Sums of squares for a spin-½ chain with XXZ and ZXZ terms

Each site n ∈ ℤ has a spin ½, with Pauli matrices Xₙ, Yₙ, Zₙ, and

H = Σₙ [−XₙXₙ₊₁Zₙ₊₂ − 2 ZₙXₙ₊₁Zₙ₊₂].

Bound the ground-state energy per site, e, by writing H as a constant plus squares.

Bounds are rounded outwards (lower ones down, upper ones up), but values after ≈ are rounded to the nearest. Gaps come from the printed numbers.

Term by term, e ≥ −3. Anticommuting terms do better, with a term shared among its translates where that helps: (−(1/3)X₁X₂Z₃ − 2Z₁X₂Z₃ − (1/3)X₂X₃Z₄ − (1/3)X₃X₄Z₅)² = 13/3, so e ≥ −√(13/3) ≥ −2.082.

A square A†A has a nonnegative mean, and a Pauli string's lies in [−1, 1]. Write ≃ for equality once summed over translates.
A = 6 − X₁X₂Z₃ − 6Z₁X₂Z₃ − X₂X₃Z₄ − X₃X₄Z₅ has A†A = 75 − 12X₁X₂Z₃ − 72Z₁X₂Z₃ − 12X₂X₃Z₄ − 12X₃X₄Z₅ ≃ 75 − 36X₁X₂Z₃ − 72Z₁X₂Z₃.
The summand of H is then ≃ (1/36) A†A − 25/12, so e ≥ −25/12 ≈ −2.0833. That does no better than the anticommuting sets.

Matrix-product states of bond dimension χ give e ≤ −2.0796 (χ = 2), −2.08040 (χ = 4), −2.080642 (χ = 8) and −2.080643 (χ = 16 to 32). The best product state found has −1.075829, which puts the correlation energy at about 1.004814. Gaps to −2.080643 below are fractions of that.

A semidefinite program finds the best squares built from all strings, of limited length, in a window of sites, with leftover terms of H bounded by their size:

most factors | most sites spanned | window | strings | e ≥ | gap | time
1 | 1 | 4 | 13 | −3 | 91% | 0.01 s
1 | 1 | 12 | 37 | −3 | 91% | 0.02 s
2 | 2 | 4 | 40 | −2.098 | 1.7% | 0.03 s
2 | 2 | 10 | 112 | −2.098 | 1.7% | 0.07 s
2 | 3 | 6 | 100 | −2.0823 | 0.16% | 0.06 s
3 | 3 | 4 | 112 | −2.0829 | 0.22% | 0.05 s
3 | 3 | 6 | 208 | −2.0817 | 0.11% | 0.2 s
2 | 3 | 10 | 184 | −2.08155 | 0.090% | 0.2 s
3 | 3 | 8 | 304 | −2.080713 | 0.0070% | 1 s
3 | 3 | 12 | 496 | −2.080685 | 0.0042% | 6 s
3 | 4 | 6 | 397 | −2.0817 | 0.11% | 0.5 s
4 | 4 | 6 | 640 | −2.0817 | 0.11% | 2 s

So −2.080685 ≤ e ≤ −2.080643. The lower bound comes from the row (3, 3, 12), by a separate certificate that is not printed. The row (2, 3, 10) falls from −2.08155 to −2.0823 when the squares may not use Zₙ anywhere, −2.0822 without XₙZₙ₊₁, −2.0821 without YₙZₙ₊₁, −2.0819 without ZₙZₙ₊₁, −2.0818 without ZₙYₙ₊₁, −2.0818 without Xₙ, −2.08162 without ZₙZₙ₊₂ and −2.08161 without ZₙYₙ₊₂. Other strings, which it uses no more than these, were not tested.

uncertified mean | best row's optimum | trial state
XₙXₙ₊₁Zₙ₊₂ | 0.157 | 0.156
ZₙXₙ₊₁Zₙ₊₂ | 0.962 | 0.962